A one-dimensional cluster A₃B₃ with contact forces

The real line holds three bosons A of mass 5 and three bosons B of mass 2. H = Σpᵢ²/2mᵢ + Σgᵢⱼδ(xᵢ − xⱼ) over 15 pairs (ħ = 1), where g(AA) = −3, g(AB) = −2 and g(BB) = 1. Is A₃B₃ stable, and where is the bottom E of its spectrum?

Decimal bounds, including those on the margin of stability, are rounded outwards (lower ones down, upper ones up). Percentages come from the printed bounds.

A pair of reduced mass μ has the cusp exp(−κ|x|), with κ = −μg: κ(AA) = 3 × 5/2 = 15/2, κ(AB) = 2 × 10/7 = 20/7 and κ(BB) = −1 × 1 = −1. So A₂ is bound at −½ × 15/2 × 3 = −45/4 and AB is bound at −½ × 20/7 × 2 = −20/7.

Hall–Post: the internal kinetic energy is the sum of the pairs' relative ones with weights (mᵢ + mⱼ)/21, and each weight divides that pair's energy. Dropping the BB repulsion leaves E ≥ −3 × (45/4)/(10/21) − 9 × (20/7)/(1/3) = −8289/56 ≥ −148.0179.

Barta: E is at least the least Hψ/ψ of any positive ψ. The product ψ of the 15 cusps cancels every δ, and decays in each gap at the rate a = Σκ of the pairs spanning it. With vᵢ = −∂ᵢ ln ψ/mᵢ, the ten orderings up to reflection have
ordering | a | v | Hψ/ψ = −Σ½mv² | probability
AAABBB | 165/7, 225/7, 180/7, 106/7, 46/7 | −33/7, −12/7, 9/7, 37/7, 30/7, 23/7 | −869/7 | 0.0776
AABABB | 165/7, 225/7, 191/7, 106/7, 46/7 | −33/7, −12/7, 17/7, 17/7, 30/7, 23/7 | −789/7 | 0.0731
AABBAB | 165/7, 225/7, 191/7, 171/7, 46/7 | −33/7, −12/7, 17/7, 10/7, 25/7, 23/7 | −5563/49 | 0.0453
AABBBA | 165/7, 225/7, 191/7, 171/7, 165/7 | −33/7, −12/7, 17/7, 10/7, 3/7, 33/7 | −6203/49 | 0.0126
ABAABB | 165/7, 171/7, 191/7, 106/7, 46/7 | −33/7, −3/7, −4/7, 17/7, 30/7, 23/7 | −4923/49 | 0.0962
ABABAB | 165/7, 171/7, 191/7, 171/7, 46/7 | −33/7, −3/7, −4/7, 10/7, 25/7, 23/7 | −709/7 | 0.0597
ABABBA | 165/7, 171/7, 191/7, 171/7, 165/7 | −33/7, −3/7, −4/7, 10/7, 3/7, 33/7 | −5603/49 | 0.0166
ABBAAB | 165/7, 171/7, 191/7, 171/7, 46/7 | −33/7, −3/7, −10/7, 4/7, 25/7, 23/7 | −709/7 | 0.0597
BAAABB | 46/7, 171/7, 191/7, 106/7, 46/7 | −23/7, −25/7, −4/7, 17/7, 30/7, 23/7 | −4283/49 | 0.3452
BAABAB | 46/7, 171/7, 191/7, 171/7, 46/7 | −23/7, −25/7, −4/7, 10/7, 25/7, 23/7 | −4323/49 | 0.2140
The least value, in AABBBA, proves E ≥ −6203/49 ≥ −126.5919. The probabilities go as 1/Πa, and averaging with their unrounded values gives E ≤ −97.3242.

The v need not be a gradient. Squaring ∂ᵢ + mᵢvᵢ proves E ≥ −max Σ½mv² whenever the separation speeds of two neighbours, before and after their exchange, add up to at least −2g: 6 for AA, 4 for AB and −2 for BB. The optimum rounds to this, with v reversed and negated in mirror images.
ordering | v | Σ½mv²
AAABBB | −4.41, −1.41, 1.59, 4.51, 3.51, 2.51 | 98.87105
AABABB | −4.47, −1.47, 1.46, 2.54, 4.01, 3.01 | 98.7553
AABBAB | −4.42, −1.42, 1.83, 0.83, 3.36, 3.55 | 98.7463
AABBBA | −4.3, −1.3, 2.27, 1.27, 0.27, 4.08 | 98.9047
ABAABB | −4.53, −1.49, −0.42, 2.58, 4.22, 3.22 | 98.78115
ABABAB | −4.51, −1.21, −0.46, 1.14, 3.5, 3.78 | 99.05635
ABABBA | −4.41, −0.85, −0.42, 1.58, 0.58, 4.3 | 98.84155
ABBAAB | −4.38, −0.92, −1.92, 0.48, 3.48, 3.92 | 98.7122
BAAABB | −4.43, −3.47, −0.47, 2.53, 4.5, 3.5 | 98.78165
BAABAB | −4.22, −3.52, −0.52, 1.48, 3.51, 4.05 | 98.85355
In BAAABB, for instance, BA has 0.96 + 3.04 = 4 with ABAABB, AA has 2 × 3 = 6, AB has 1.97 + 2.03 = 4 with BAABAB and BB has 2 × (−1) = −2. Hence E ≥ −99.05635.

For an upper bound, let the rate in a gap depend freely on the two groups that it separates: a = 22.7 for A–A₂B₃, 7.5 for B–A₃B₂, 30.9 for A₂–AB₃, 25 for AB–A₂B₂, 15.7 for B₂–A₃B, 24.3 for A₃–B₃ and 27.8 for A₂B–AB₂.
ordering | probability, rounded to sum to 1 | v | Σ½mv² | contacts Σga
AAABBB | 0.0944 | −4.54, −1.64, 1.32, 4.3, 4.1, 3.75 | 112.0 | −68.1 − 92.7 − 48.6 + 15.7 + 7.5 = −186.2
AABABB | 0.0826 | −4.54, −1.64, 1.55, 2.42, 4.1, 3.75 | 106.2 | −68.1 − 61.8 − 55.6 − 31.4 + 7.5 = −209.4
AABBAB | 0.0518 | −4.54, −1.64, 1.55, 1.4, 3.5, 3.75 | 107.3 | −68.1 − 61.8 + 27.8 − 50 − 15 = −167.1
AABBBA | 0.0171 | −4.54, −1.64, 1.55, 1.4, 1.15, 4.54 | 115.5 | −68.1 − 61.8 + 27.8 + 25 − 45.4 = −122.5
ABAABB | 0.1020 | −4.54, −1.15, −0.56, 2.42, 4.1, 3.75 | 99.15 | −45.4 − 50 − 83.4 − 31.4 + 7.5 = −202.7
ABABAB | 0.0641 | −4.54, −1.15, −0.56, 1.4, 3.5, 3.75 | 100.3 | −45.4 − 50 − 55.6 − 50 − 15 = −216
ABABBA | 0.0212 | −4.54, −1.15, −0.56, 1.4, 1.15, 4.54 | 108.4 | −45.4 − 50 − 55.6 + 25 − 45.4 = −171.4
ABBAAB | 0.0641 | −4.54, −1.15, −1.4, 0.56, 3.5, 3.75 | 100.3 | −45.4 + 25 − 55.6 − 75 − 15 = −166
BAAABB | 0.3088 | −3.75, −3.5, −0.56, 2.42, 4.1, 3.75 | 90.99 | −15 − 75 − 83.4 − 31.4 + 7.5 = −197.3
BAABAB | 0.1939 | −3.75, −3.5, −0.56, 1.4, 3.5, 3.75 | 92.12 | −15 − 75 − 55.6 − 50 − 15 = −210.6
The unrounded entries give E ≤ −98.0791, and sums of 3, 8 and 24 such functions, which lack in–out correlation between identical particles, give −98.1130, −98.1764 and −98.2024 (0.69 s).

Against E ≤ −98.2024, relative gaps are 51% for Hall–Post, 29% for Barta and 0.63% for the unrounded v, whose bound is −98.8173 (20 ms). Dropping the BB repulsion lowers that to −109.727. Uncertified, the optimum's multipliers (and the trial state) give probability 0.278 (0.303) to BAAABB, 0.173 (0.192) to BAABAB and 0.109 (0.102) to ABAABB, the trial state's three likeliest orderings, while ⟨δ⟩ is 11.42 (11.39) for AA, 5.80 (5.79) for AB and 3.19 (3.40) for BB.

The same bound on the fragments gives thresholds of at least −83.9718 for B + A₃B₂, at least −66.0822 for B₂ + A₃B, −45 for A₃ + B₃, at least −34.7842 for A + A₂B₃, at least −31.7612 for AB + A₂B₂, at least −25.8926 for A₂B + AB₂ and at least −17.3019 for A₂ + AB₃. So A₃B₃ is stable, by at least 14.2306, or about 14% of |E|.